Band minimum with Rashba spin–orbit coupling and a Zeeman term, in a hexagonal lattice with plane group p3m1

A spin-½ particle in the infinite plane has H = p² + p₁σy − p₂σx + 0.3 σz + V, where p₁ and p₂ are the components of −i∇ along ∇x and across it (on the side of ∇y), and

V = 0.4 C₁ − 0.3 C₂ − 0.3 C₃
C₁ = cos x + cos y + cos(x − y)
C₂ = sin x − sin y − sin(x − y)
C₃ = sin 2x − sin 2y − sin(2x − 2y)

The coordinates are the phases bᵢ·r of the cell's reciprocal basis, so ∇² = ∂x² + ∂x∂y + ∂y², with energies in units of ħ²b₁²/2m. Reciprocal vectors G = (h, j) have integer entries, and |G|² = h² + hj + j². Bound its least energy E₁ over all Bloch vectors.

Bounds are rounded outwards (lower ones down, upper ones up), and squared distances are rounded up. Percentages come from the printed numbers.

Term by term V ≥ −(0.4×3 + 0.3×3 + 0.3×3) = −3, and subdividing the cell proves V ≥ v = −1.14. First bound E₀, the least energy of p² + V, whose eigenfunction is positive and so fully symmetric.

function | t = p² | mean square
f₁ = 1 | 0 | 1
f₂ = cos x + cos y + cos(x − y) | 1 | 3/2
f₃ = sin x − sin y − sin(x − y) | 1 | 3/2
f₄ = cos(2x − y) + cos(x − 2y) + cos(x + y) | 3 | 3/2
f₅ = cos 2x + cos 2y + cos(2x − 2y) | 4 | 3/2
f₆ = sin 2x − sin 2y − sin(2x − 2y) | 4 | 3/2
f₇ = sin(3x − 2y) − sin(3x − y) + sin(2x − 3y) − sin(2x + y) − sin(x − 3y) + sin(x + 2y) | 7 | 3
f₈ = sin 3x − sin 3y − sin(3x − 3y) | 9 | 3/2

C₁f₁ = f₂
C₂f₁ = f₃
C₃f₁ = f₆
Vf₁ = 0.4 f₂ − 0.3 f₃ − 0.3 f₆
C₁f₂ = (3/2) f₁ + f₂ + f₄ + (1/2) f₅
C₂f₂ = −f₃ + (1/2) f₆
C₃f₂ = (1/2) f₃ − (1/2) f₇ + (1/2) f₈
Vf₂ = 0.6 f₁ + 0.4 f₂ + 0.15 f₃ + 0.4 f₄ + 0.2 f₅ − 0.15 f₆ + 0.15 f₇ − 0.15 f₈

Orthogonal to f₁ and f₂, p² + V ≥ t + v ≥ 1 − 1.14 = −0.14. So E = −0.562 is a lower bound if the Schur complement of p² + V − E on f₁ and f₂ is nonnegative. Each other function lowers that by at most the product of its couplings over t + v − E, which leaves [[a, b], [b, c]], with
a = 0.562 − 0.135/0.422 − 0.135/3.422 ≥ 0.2026
c = 2.943 − 0.03375/0.422 − 0.24/2.422 − 0.09375/3.422 − 0.0675/6.422 − 0.03375/8.422 ≥ 2.722
|b| = |0.6 + 0.0675/0.422 − 0.0675/3.422| ≤ 0.7403
As a > 0 and ac ≥ b², E₀ ≥ −0.562. From above, f₁ + u f₂ has energy (1.2 u + 2.1 u²)/(1 + 1.5 u²), and u = −0.26 gives E₀ ≤ −0.154. More functions give −0.3390 ≤ E₀ ≤ −0.3389.

Without V the least energy is min [p² − √(p² + 0.09)] = −0.34, so E₁ ≥ −1.480. Multiplying the minimizing spinor plane wave by that eigenfunction gives E₁ ≤ E₀ − 0.34 ≤ −0.678. Completing squares, H = (p₁ + 0.5σy)² + (p₂ − 0.5σx)² − 0.5 + 0.3σz + V. A gauge field, even a matrix one, can't bring the kinetic energy below that of the spinor's modulus, so this diamagnetic inequality gives E₁ ≥ E₀ − 0.5 − 0.3 ≥ −1.139. Or give a share s of p² to the spin terms and the rest to V, and add the two parts' least energies. These rows include the best of s = 0.1, 0.2, …, 0.9:

s | spin part ≥ | lattice part ≥ | E₁ ≥
0.4 | −0.661 | −0.464 | −1.125
0.6 | −0.471 | −0.555 | −1.026
0.8 | −0.385 | −0.676 | −1.061

V's symmetries, with the spin turned to match and time reversed for each reflection, leave 1/6 of the zone, a triangle with corners Γ = (0, 0), K′ = (2/3, −1/3) and K = (1/3, 1/3). Keep 146 spinor waves, and use H ≥ p² − |p| − 1.44 on the rest, with |p| ≥ |G| − max |k|, in a Schur complement at energy 0.4, to get a lower matrix. Cut the domain into cells, and let μ be the lower matrix's least eigenvalue at k, which is at most the lowest band there. For any point c, μ − |k − c|² is concave in k, so its least value at the corners bounds the whole cell. With rounded entries, eight triangles give E₁ ≥ −0.885:

corners | μ there | c | squared distance to c | least difference
Γ, (1/3, −1/6), (1/6, 1/6) | −0.843, −0.857, −0.854 | (0.19, −0.01) | 0.035, 0.023, 0.028 | −0.882
(1/6, 1/6), (1/3, −1/6), (1/3, 1/12) | −0.854, −0.857, −0.859 | (0.27, −0.01) | 0.024, 0.019, 0.019 | −0.878
(1/6, 1/6), (1/3, 1/12), K | −0.854, −0.859, −0.862 | (0.27, 0.25) | 0.027, 0.022, 0.017 | −0.881
(1/3, −1/6), (1/2, −1/4), (1/2, 0) | −0.857, −0.866, −0.863 | (0.45, −0.11) | 0.024, 0.016, 0.021 | −0.884
(1/3, −1/6), (1/2, 0), (1/3, 1/12) | −0.857, −0.863, −0.859 | (0.42, −0.08) | 0.023, 0.020, 0.021 | −0.883
(1/3, 1/12), (1/2, 0), K | −0.859, −0.863, −0.862 | (0.42, 0.16) | 0.021, 0.020, 0.023 | −0.885
(1/2, −1/4), (7/12, −1/6), (1/2, 0) | −0.866, −0.867, −0.863 | (0.5, −0.13) | 0.015, 0.006, 0.017 | −0.881
(1/2, −1/4), K′, (7/12, −1/6) | −0.866, −0.869, −0.867 | (0.6, −0.26) | 0.010, 0.005, 0.008 | −0.876

Ritz's value at K′ gives E₁ ≤ −0.868754. The slack is the distance to the best upper bound, as a share of E₀ − E₁ ≈ 0.530. Now bisect the worst cell repeatedly, each half keeping its parent's bound if that is better. Here the corner values and distances aren't rounded.

method | E₁ ≥ | slack | time
diamagnetic | −1.139 | 51% | –
sharing, s = 0.6 | −1.026 | 30% | –
one triangle | −0.970 | 19% | 21 ms
eight triangles | −0.883 | 2.7% | 0.2 s
30 triangles | −0.86943 | 0.13% | 0.8 s
120 triangles | −0.868758 | 0.00075% | 3.5 s

So −0.868758 ≤ E₁ ≤ −0.868754. At Γ the band is at least −0.843, so the minimum isn't there. The spin terms gain between 1.55 and 1.56 times what they do without V. At other couplings:

spin–orbit terms times | E₀ − E₁ | without V | a near-best k
0.5 | [0.341, 0.342] | 0.300 | (0, 0)
1 | [0.529, 0.530] | 0.340 | (0.67, −0.33)
1.5 | [0.843, 0.844] | 0.603 | (0.67, −0.33)